Freezing one spin at a time: a lower bound for a 12-site piece of the triangular lattice in the Hubbard model

The sites, with one orbital each, lie on a triangular grid:

   1   2   3   4   5
 6       7       8
   9  10
    11  12

The 16 nearest-neighbour bonds are 1–2–3–4–5, 9–10–11–12, 1–6, 2–7, 3–7, 4–8, 5–8, 6–9, 7–10, 9–11 and 10–12. The Hamiltonian is H = −t Σ hᵢⱼ + U Σ nᵢ↑nᵢ↓, where hᵢⱼ = Σσ (c†ᵢσ cⱼσ + h.c.) hops along a bond. Here t = 1 and U = 6, so energies are in units of t.

We bound E₀, the lowest energy of this finite lattice model with 12 electrons, from below using only 12×12 matrices.

Bounds are rounded outwards (lower ones down, upper ones up), unless marked “about”. Gaps and percentages come from the printed numbers.

The one-electron levels are −2.90405, −2.36656, −1.82968, −1.27607, −0.16157, 0.25551, 0.66697, 1, 1.18910, 1.45555, 1.84879 and 2.12201, so 12 free electrons close a shell below a gap of 0.41146. Minimizing the one-body part and the interaction separately gives about −16.56. From above, the best determinant found, which breaks spin symmetry with |n↑ − n↓| up to 0.94, gives −4.236 and a Lanczos vector of spin 0 over 853,776 determinants gives E₀ ≤ −5.637, a correlation energy of 1.401.

Every multiplet has a state with six electrons of each spin. Write H = H↑ + H↓, where H↑ has the up spins' one-body terms and half of the interaction. The down electrons don't move in H↑ (a Falicov–Kimball model), so its minimum is found by freezing them on six sites, raising those by 3, and filling the lowest six levels. H↓ has the same minimum. There are 924 patterns, in 672 symmetry classes, and all were bounded in interval arithmetic in 0.03 s. These are the lowest eight and the highest two. A bond is cut if just one of its ends holds a frozen electron.

frozen on | equivalent patterns | bonds cut | moving electrons there | energy ≥
{2, 4, 5, 6, 10, 11} | 2 | 13 | 0.82 | −3.6377
{2, 3, 5, 6, 10, 11} | 2 | 13 | 0.80 | −3.5923
{2, 5, 6, 8, 10, 11} | 1 | 12 | 0.84 | −3.4766
{1, 3, 5, 8, 10, 11} | 1 | 12 | 0.78 | −3.4187
{2, 4, 6, 7, 10, 11} | 1 | 12 | 0.75 | −3.3707
{2, 4, 5, 6, 7, 11} | 2 | 12 | 0.82 | −3.3638
{2, 3, 4, 6, 10, 11} | 1 | 12 | 0.76 | −3.3624
{3, 5, 6, 8, 10, 11} | 1 | 12 | 0.76 | −3.3549
{1, 2, 3, 4, 6, 7} | 1 | 4 | 1.23 | −1.7519
{1, 2, 3, 6, 7, 9} | 1 | 4 | 0.78 | −1.5807

With {2, 4, 5, 6, 10, 11} frozen, the filled levels are −1.843, −1.250, −0.716, −0.521, −0.048 and 0.741, and the next is 2.837. No pattern cuts more than its 13 bonds. Before rounding, the filled levels add up to the table's first energy, so E₀ ≥ 2×(−3.6377) = −7.2754. That closes 85% of the distance from −16.56 to the upper bound and leaves 117% of the correlation energy.

Nothing yet makes the frozen and the moving electrons share one density, as the two spins do at Sᶻ = 0 in any multiplet. Adding Σ wᵢ(nᵢ↑ − nᵢ↓) to H↑ and subtracting it from H↓ leaves H unchanged, and keeps the halves mirror images. A moving electron now pays wᵢ and a frozen one −wᵢ. The table gives mean densities per spin and site for the pattern above, each rounded on its own, and tuned values of w, with w₁ = 0.

equivalent sites | frozen | moving | trial state | w
1 | 0 | 0.88 | 0.50 | 0
2 | 1 | 0.13 | 0.50 | −0.13
3 | 0 | 0.89 | 0.51 | −0.11
4 | 1 | 0.16 | 0.51 | −0.13
5, 8 | 1/2 | 0.46 | 0.49 | −0.25
6 | 1 | 0.12 | 0.50 | −0.18
7 | 0 | 0.89 | 0.50 | −0.16
9 | 0 | 0.84 | 0.49 | −0.25
10 | 1 | 0.18 | 0.51 | −0.29
11 | 1 | 0.13 | 0.50 | −0.27
12 | 0 | 0.86 | 0.49 | −0.27

lowest patterns now | bonds cut | filled levels' sum ≥ | Σw over the pattern | energy ≥
{1, 4, 5, 7, 9, 11} | 12 | −4.5105 | −1.06 | −3.4505
{1, 3, 4, 5, 10, 11} | 11 | −4.4987 | −1.05 | −3.4487
{1, 4, 5, 7, 9, 12} | 13 | −4.5081 | −1.06 | −3.4481
{2, 4, 5, 6, 10, 11} | 13 | −4.6977 | −1.25 | −3.4477
{1, 3, 5, 7, 9, 11} | 12 | −4.4874 | −1.04 | −3.4474
{1, 2, 3, 5, 10, 11} | 11 | −4.4966 | −1.05 | −3.4466

So E₀ ≥ 2×(−3.4505) = −6.9010, and the gap shrinks by 23%, to 90% of the correlation energy. For other U and electron numbers N the same steps give:

U | N | a lowest pattern at w = 0 | bonds cut | E₀ ≥ | with tuned w | E₀ ≤ (determinant)
−4 | 12 | {1, 3, 5, 7, 9, 12} | 13 | −33.272 | −32.765 | −30.593
0.5 | 12 | {2, 5, 6, 8, 10, 11} | 12 | −15.331 | −15.119 | −15.031
2 | 12 | {2, 4, 5, 6, 10, 11} | 13 | −12.209 | −11.672 | −10.475
4 | 12 | {2, 4, 5, 6, 10, 11} | 13 | −9.272 | −8.790 | −6.162
8 | 12 | {2, 4, 5, 6, 10, 11} | 13 | −5.896 | −5.623 | −3.210
16 | 12 | {2, 4, 5, 6, 10, 11} | 13 | −3.216 | −3.125 | −1.620
6 | 6 | {1, 6, 12} | 4 | −13.328 | −12.478 | −10.091
6 | 8 | {3, 5, 11, 12} | 8 | −12.967 | −12.443 | −9.501
6 | 10 | {3, 5, 6, 8, 11} | 10 | −10.887 | −10.456 | −7.476
6 | 14 | {2, 4, 5, 8, 9, 10, 11} | 8 | 1.276 | 1.788 | 5.079
6 | 16 | {1, 2, 3, 4, 6, 7, 9, 10} | 5 | 12.444 | 13.112 | 15.253
6 | 18 | {1, 2, 3, 4, 6, 7, 9, 10, 11} | 4 | 25.636 | 26.459 | 27.718